Two strictly correlated electrons in a dot of 10 squares

In the continuous plane, the density ρ is constant on unit squares, listed with their lowest corners: A (2,0) 0.1, B (0,1) 0.1, C (1,1) 0.3, D (2,1) 0.2, E (0,2) 0.2, F (1,2) 0.4, G (2,2) 0.3, H (0,3) 0.1, J (1,3) 0.2, K (2,3) 0.1. Pairs at distance d repel with w = 1/√(d² + 1). V is the least mean repulsion of any plan, a joint distribution of the 2 positions with density ρ.

Bounds on V are rounded outwards (lower ones down, upper ones up), and the constant κ is rounded up. Gaps come from the printed numbers.

With ∫rρ = (3.3, 4.6) and ∫r²ρ ≈ 18.73, the mean d² of a pair is at most about 2(18.73 − 32.05/2) = 5.41, which would need a fixed centre of mass. As w is falling and convex in d², V ≥ 0.394.

A plan on cell centres becomes a continuous one, with the same distances, when all particles slide together across their cells. This one gives V ≤ 0.475:
probability | cells | d² | repulsion, rounded
0.1 | AF | 5 | 0.408
0.1 | BG | 5 | 0.408
0.1 | CH | 5 | 0.408
0.2 | CJ | 4 | 0.447
0.2 | DF | 2 | 0.577
0.2 | EG | 4 | 0.447
0.1 | FK | 2 | 0.577

For a lower bound, take any plan and round each coordinate up or down at random, independently and without bias, to a mesh of spacing h. That adds a variance of h²/6 on average, so if w″ ≤ κ the repulsion rises by at most κh²/6 for each pair and axis, or κh²/3 in all. Here w″ peaks at d² = 1.5, and κ = 0.203 suffices. Whatever the plan, each cell's weight goes equally to its corners, giving node occupations m. So for any potential u on the nodes, the rounded plan costs at least the mesh bound, Σmu + min(repulsion − Σu), minimized over all their configurations. For h = 1, with an optimal u rounded:
y = 0, x = 2, 3: m = 0.025, 0.025; u = 0.022, 0.007
y = 1, x = 0, 1, 2, 3: m = 0.025, 0.1, 0.15, 0.075; u = 0.039, 0.114, 0.153, 0.078
y = 2, x = 0, 1, 2, 3: m = 0.075, 0.25, 0.3, 0.125; u = 0.114, 0.283, 0.322, 0.153
y = 3, x = 0, 1, 2, 3: m = 0.075, 0.225, 0.25, 0.1; u = 0.075, 0.244, 0.283, 0.114
y = 4, x = 0, 1, 2, 3: m = 0.025, 0.075, 0.075, 0.025; u = 0, 0.075, 0.114, 0.039
Rounded down, Σmu is 0.3947 and the minimum is 0.0112, with particles at (2, 1) and (2, 3).

Finer meshes, with upper bounds from sliding plans across cells of side h (the best of which stands for V in gap/V), give
h | nodes | mesh bound | κh²/3, rounded up | V ≥ | V ≤ | gap/V | time
1 | 18 | 0.405 | 0.068 | 0.337 | 0.475 | 32% | 0.01 s
1/2 | 55 | 0.423 | 0.017 | 0.406 | 0.442 | 8.3% | 0.02 s
1/3 | 112 | 0.4279 | 0.0076 | 0.4203 | 0.4345 | 3.3% | 0.04 s
1/4 | 189 | 0.4289 | 0.0043 | 0.4246 | 0.4330 | 1.9% | 0.07 s
1/6 | 403 | 0.4297 | 0.0019 | 0.4278 | 0.4317 | 0.90% | 0.3 s
1/8 | 697 | 0.43014 | 0.00106 | 0.42908 | 0.43114 | 0.48% | 0.7 s

Averages over the finest plan (uncertified):
one electron in | its partner's position | distance
A, around (2.5, 0.5) | (1.6, 2.6) | 2.3
B, around (0.5, 1.5) | (2.2, 2.7) | 2.1
C, around (1.5, 1.5) | (1.8, 3.4) | 2.1
D, around (2.5, 1.5) | (1.0, 2.9) | 2.1
E, around (0.5, 2.5) | (2.5, 2.2) | 2.1
F, around (1.5, 2.5) | (2.0, 1.8) | 2.1
G, around (2.5, 2.5) | (0.6, 2.2) | 2.0
H, around (0.5, 3.5) | (2.0, 2.0) | 2.2
J, around (1.5, 3.5) | (1.7, 1.5) | 2.1
K, around (2.5, 3.5) | (1.3, 1.8) | 2.1